Moment bounds for two spin-3/2 ions joined by a ligand at 90°

The cluster has eight orbitals and 10 electrons, with model parameters in eV:
- ions A and B: orbitals d₁, d₂ and d₃ at ε = −5.6; U = 4, J = 0.6
- ligand L: orbitals x and y at ε = −6; U = 4, J = 1.2
Each atom has Σ εᵢnᵢ + U Σ nᵢ↑nᵢ↓, plus Kanamori's (U − 5J/2)nᵢnⱼ − 2J Sᵢ·Sⱼ + J(c†ᵢ↑c†ᵢ↓cⱼ↓cⱼ↑ + h.c.) for each pair of its orbitals. The hopping −t Σσ (c†ᵢσ cⱼσ + h.c.) has t = 0.57 for A(d₁)–L(x), A(d₁)–L(y) and B(d₁)–L(y); t = −0.57 for B(d₁)–L(x); t = −0.1 for A(d₁)–B(d₁).

E(S) is this finite model's lowest energy with total spin S, measured from −32.4 eV, the rounded minimum without hopping. Do high-degree operators on single atoms or bilinears between atoms give the better lower bound?

Bounds are rounded outwards (lower ones down, upper ones up). Gaps and percentages come from the printed numbers, and those marked ≤ are rounded up.

Writing n(s) for n electrons with spin s, the interacting atoms have these lowest energies at and near their fillings:
- A and B: 2(0) at −7.8; 2(1) at −9; 3(1/2) at −8.4; 3(3/2) at −10.2; 4(0) at −5; 4(1) at −6.2
- L: 2(0) at −9.2; 2(1) at −11.6; 3(1/2) at −12; 4(0) at −12

Without hopping, a lowest state has 3(3/2) on A, 4(0) on L and 3(3/2) on B, at −10.2 − 12 − 10.2. With it, numerical eigenvectors give E(0) ≤ −0.31582, E(1) ≤ −0.31524, E(2) ≤ −0.31408 and E(3) ≤ −0.3123. For certified lower bounds we minimize ⟨H⟩ over symmetric moments that make ⟨X†Y⟩ positive semidefinite for X and Y in one list for the whole cluster, in a state annihilated by Σnᵢ − 10, by the total Sᶻ − S and S⁺, and by operators that lead to an impossible sector. The list always has 1, c, c† and the bilinears within each atom.

One route adds the bilinears between atoms, which gives the D, Q and G conditions. The other makes each interacting atom's density matrix positive, and adds the spin-½ parts of its cubic operators c†cc and quintic ones c†c†ccc, with adjoints, in which just one orbital, a hopping one, appears an odd number of times. For example, with A's orbitals numbered in order, the commutator of c₁↑ with that atom's energy is −5.6c₁↑ + 4n₁↓c₁↑ + 2.2n₂↑c₁↑ + 2.8n₂↓c₁↑ − 0.6S⁻₂c₁↓ + 0.6c†₁↓c₂↓c₂↑ + 2.2n₃↑c₁↑ + 2.8n₃↓c₁↑ − 0.6S⁻₃c₁↓ + 0.6c†₁↓c₃↓c₃↑. Spin dressing adds Sᶻc↑ + S⁻c↓, with an ion's spin and another atom's hopping electron.

constraints | moments for each S | seconds | E(0) ≥ | E(1) ≥ | E(2) ≥ | gap/|E(0)|
atomic density matrices | 125, 249, 249 | 0.7 | −0.510 | −0.464 | −0.3910 | 61%
those + cubic | 245, 489, 489 | 1.4 | −0.3269 | −0.3261 | −0.3226 | 3.5%
those + cubic + quintic | 885, 1769, 1769 | 17 | −0.3253 | −0.3246 | −0.3210 | 3.0%
DQG | 159, 364, 364 | 0.8 | −0.31625 | −0.31553 | −0.31409 | 0.14%
DQG + atomic density matrices | 201, 447, 447 | 1.9 | −0.31623 | −0.31551 | −0.31409 | 0.13%
both routes | 921, 1887, 1887 | 20 | −0.31592 | −0.31550 | −0.31409 | 0.032%
both + spin dressing | 1124, 2343, 2343 | 37 | −0.31586 | −0.31532 | −0.31409 | ≤0.02%

For the singlet, which hopping takes down to −0.316 eV, DQG ends within 0.43 meV, while the atomic route leaves 9.48 meV. The trial states put the triplet 0.58 meV above the singlet, and the table proves at least 0.5 meV. These are some uncertified optimal moments for S = 0, each rounded on its own, where a hop is Σσ (c†c + h.c.).

mean of | first row | with cubic | DQG | last row | trial state, symmetrized
electrons in A(d₁) | 1.000 | 1.015 | 1.035 | 1.035 | 1.035
electrons in A(d₂) | 1.018 | 1.012 | 1.000 | 1.000 | 1.000
electrons in L(x) | 1.997 | 1.963 | 1.968 | 1.967 | 1.967
electrons in L(y) | 1.929 | 1.960 | 1.962 | 1.962 | 1.962
electrons in B(d₁) | 1.000 | 1.015 | 1.035 | 1.035 | 1.035
electrons in B(d₂) | 1.019 | 1.012 | 1.000 | 1.000 | 1.000
spin squared on A | 3.685 | 3.678 | 3.686 | 3.686 | 3.686
spin squared on B | 3.685 | 3.678 | 3.686 | 3.686 | 3.686
hop A(d₁)–L(x) | 0.020 | 0.261 | 0.241 | 0.245 | 0.246
hop A(d₁)–L(y) | 0.524 | 0.291 | 0.280 | 0.277 | 0.277
hop A(d₁)–B(d₁) | −1.857 | −0.132 | −0.122 | −0.103 | −0.103
hop L(x)–B(d₁) | −0.020 | −0.261 | −0.241 | −0.245 | −0.246
spin product of A and B | −3.657 | −3.649 | −3.660 | −3.660 | −3.660

Scaling every hopping changes the comparison as follows.

S | factor | E(S) ≤ | with cubic | gap | DQG | gap
0 | 0.25 | −0.020565 | −0.02074 | 0.85% | −0.020634 | 0.34%
0 | 0.5 | −0.08155 | −0.0828 | 1.5% | −0.08179 | 0.29%
0 | 2 | −1.13929 | −1.247 | 9.5% | −1.14021 | 0.081%
0 | 4 | −3.6423 | −4.264 | 17% | −3.847 | 5.6%
1 | 0.25 | −0.020513 | −0.02073 | 1.1% | −0.020545 | 0.16%
1 | 0.5 | −0.08135 | −0.0827 | 1.7% | −0.08147 | 0.15%
1 | 2 | −1.13851 | −1.2382 | 8.8% | −1.13934 | 0.073%
1 | 4 | −3.6731 | −4.237 | 15% | −3.830 | 4.3%
2 | 0.25 | −0.020409 | −0.02062 | 1.0% | −0.020411 | ≤0.01%
2 | 0.5 | −0.080972 | −0.0822 | 1.5% | −0.080974 | ≤0.01%
2 | 2 | −1.13696 | −1.2030 | 5.8% | −1.13699 | ≤0.01%
2 | 4 | −3.6707 | −4.069 | 11% | −3.6916 | 0.57%